Band minimum with Rashba spin–orbit coupling and a Zeeman term, in a hexagonal lattice with plane group p6mm

A spin-½ particle in the infinite plane has H = p² + 0.8 p₁σy − 0.8 p₂σx + 0.3 σz + V, where p₁ and p₂ are the components of −i∇ along ∇x and across it (on the side of ∇y), and

V = −0.4 C₁ − 0.4 C₂ + 0.3 C₃
C₁ = cos x + cos y + cos(x − y)
C₂ = cos(2x − y) + cos(x − 2y) + cos(x + y)
C₃ = cos 3x + cos 3y + cos(3x − 3y)

The coordinates are the phases bᵢ·r of the cell's reciprocal basis, so ∇² = ∂x² + ∂x∂y + ∂y², with energies in units of ħ²b₁²/2m. Reciprocal vectors G = (h, j) have integer entries, and |G|² = h² + hj + j². Bound its least energy E₁ over all Bloch vectors.

Bounds are rounded outwards (lower ones down, upper ones up), and squared distances are rounded up. Percentages come from the printed numbers.

Term by term V ≥ −(0.4×3 + 0.4×3 + 0.3×3) = −3.3, and subdividing the cell proves V ≥ v = −1.72. First bound E₀, the least energy of p² + V, whose eigenfunction is positive and so fully symmetric.

function | t = p² | mean square
f₁ = 1 | 0 | 1
f₂ = cos x + cos y + cos(x − y) | 1 | 3/2
f₃ = cos(2x − y) + cos(x − 2y) + cos(x + y) | 3 | 3/2
f₄ = cos 2x + cos 2y + cos(2x − 2y) | 4 | 3/2
f₅ = cos(3x − 2y) + cos(3x − y) + cos(2x − 3y) + cos(2x + y) + cos(x − 3y) + cos(x + 2y) | 7 | 3
f₆ = cos 3x + cos 3y + cos(3x − 3y) | 9 | 3/2
f₇ = cos(4x − 3y) + cos(4x − y) + cos(3x − 4y) + cos(3x + y) + cos(x − 4y) + cos(x + 3y) | 13 | 3
f₈ = cos 4x + cos 4y + cos(4x − 4y) | 16 | 3/2

C₁f₁ = f₂
C₂f₁ = f₃
C₃f₁ = f₆
Vf₁ = −0.4 f₂ − 0.4 f₃ + 0.3 f₆
C₁f₂ = (3/2) f₁ + f₂ + f₃ + (1/2) f₄
C₂f₂ = f₂ + f₄ + (1/2) f₅
C₃f₂ = (1/2) f₄ + (1/2) f₅ + (1/2) f₇ + (1/2) f₈
Vf₂ = −0.6 f₁ − 0.8 f₂ − 0.4 f₃ − 0.45 f₄ − 0.05 f₅ + 0.15 f₇ + 0.15 f₈

Orthogonal to f₁ and f₂, p² + V ≥ t + v ≥ 3 − 1.72 = 1.28. So E = −0.649 is a lower bound if the Schur complement of p² + V − E on f₁ and f₂ is nonnegative. Each other function lowers that by at most the product of its couplings over t + v − E, which leaves [[a, b], [b, c]], with
a = 0.649 − 0.24/1.929 − 0.135/7.929 ≥ 0.5075
c = 1.2735 − 0.24/1.929 − 0.30375/2.929 − 0.0075/5.929 − 0.0675/11.929 − 0.03375/14.929 ≥ 1.0361
|b| = |−0.6 − 0.24/1.929| ≤ 0.7245
As a > 0 and ac ≥ b², E₀ ≥ −0.649. From above, f₁ + u f₂ has energy (−1.2 u + 0.3 u²)/(1 + 1.5 u²), and u = 0.67 gives E₀ ≤ −0.399. More functions give −0.5525 ≤ E₀ ≤ −0.5524.

Without V the least energy is min [p² − √(0.64 p² + 0.09)] = −0.300625, so E₁ ≥ −2.021. Multiplying the minimizing spinor plane wave by that eigenfunction gives E₁ ≤ E₀ − 0.300625 ≤ −0.853. Completing squares, H = (p₁ + 0.4σy)² + (p₂ − 0.4σx)² − 0.32 + 0.3σz + V. A gauge field, even a matrix one, can't bring the kinetic energy below that of the spinor's modulus, so this diamagnetic inequality gives E₁ ≥ E₀ − 0.32 − 0.3 ≥ −1.173. Or give a share s of p² to the spin terms and the rest to V, and add the two parts' least energies. These rows include the best of s = 0.1, 0.2, …, 0.9:

s | spin part ≥ | lattice part ≥ | E₁ ≥
0.2 | −0.829 | −0.675 | −1.504
0.4 | −0.457 | −0.827 | −1.284
0.6 | −0.352 | −1.016 | −1.368

V's symmetries, with the spin turned to match and time reversed for each reflection, leave 1/12 of the zone, a triangle with corners Γ = (0, 0), M = (1/2, 0) and K = (1/3, 1/3). Keep 218 spinor waves, and use H ≥ p² − 0.8 |p| − 2.02 on the rest, with |p| ≥ |G| − max |k|, in a Schur complement at energy 0.4, to get a lower matrix. Cut the domain into cells, and let μ be the lower matrix's least eigenvalue at k, which is at most the lowest band there. For any point c, μ − |k − c|² is concave in k, so its least value at the corners bounds the whole cell. With rounded entries, eight triangles give E₁ ≥ −1.061:

corners | μ there | c | squared distance to c | least difference
Γ, (1/4, 0), (1/12, 1/12) | −1.041, −1.043, −1.041 | (0.13, 0) | 0.017, 0.015, 0.006 | −1.058
(1/12, 1/12), (1/4, 0), (1/6, 1/6) | −1.041, −1.043, −1.043 | (0.17, 0.08) | 0.008, 0.007, 0.008 | −1.051
(1/6, 1/6), (1/3, 1/12), (1/4, 1/4) | −1.043, −1.044, −1.045 | (0.25, 0.17) | 0.008, 0.008, 0.007 | −1.052
(1/4, 0), (1/3, 1/12), (1/6, 1/6) | −1.043, −1.044, −1.043 | (0.25, 0.08) | 0.007, 0.008, 0.008 | −1.052
(1/4, 0), M, (1/3, 1/12) | −1.043, −1.045, −1.044 | (0.38, 0) | 0.017, 0.015, 0.006 | −1.060
(1/4, 1/4), (1/3, 1/12), K | −1.045, −1.044, −1.045 | (0.33, 0.21) | 0.005, 0.016, 0.016 | −1.061
(1/3, 1/12), (5/12, 1/6), K | −1.044, −1.045, −1.045 | (0.33, 0.21) | 0.016, 0.006, 0.016 | −1.061
(1/3, 1/12), M, (5/12, 1/6) | −1.044, −1.045, −1.045 | (0.42, 0.08) | 0.008, 0.007, 0.008 | −1.053

Ritz's value at K gives E₁ ≤ −1.044788. The slack is the distance to the best upper bound, as a share of E₀ − E₁ ≈ 0.492. Now bisect the worst cell repeatedly, each half keeping its parent's bound if that is better. Here the corner values and distances aren't rounded.

method | E₁ ≥ | slack | time
diamagnetic | −1.173 | 26% | –
sharing, s = 0.4 | −1.284 | 49% | –
one triangle | −1.126 | 17% | 69 ms
eight triangles | −1.060 | 3.1% | 0.7 s
30 triangles | −1.0483 | 0.71% | 2.6 s
120 triangles | −1.04508 | 0.059% | 11 s
500 triangles | −1.044803 | 0.0030% | 46 s

So −1.044803 ≤ E₁ ≤ −1.044788. At Γ the band is at least −1.0401, so the minimum isn't there. The spin terms gain between 1.63 and 1.64 times what they do without V. At other couplings:

spin–orbit terms times | E₀ − E₁ | without V | a near-best k
0.5 | [0.344, 0.345] | 0.300 | (0, 0)
1 | [0.492, 0.493] | 0.301 | (0.33, 0.33)
1.5 | [0.743, 0.744] | 0.423 | (0.33, 0.33)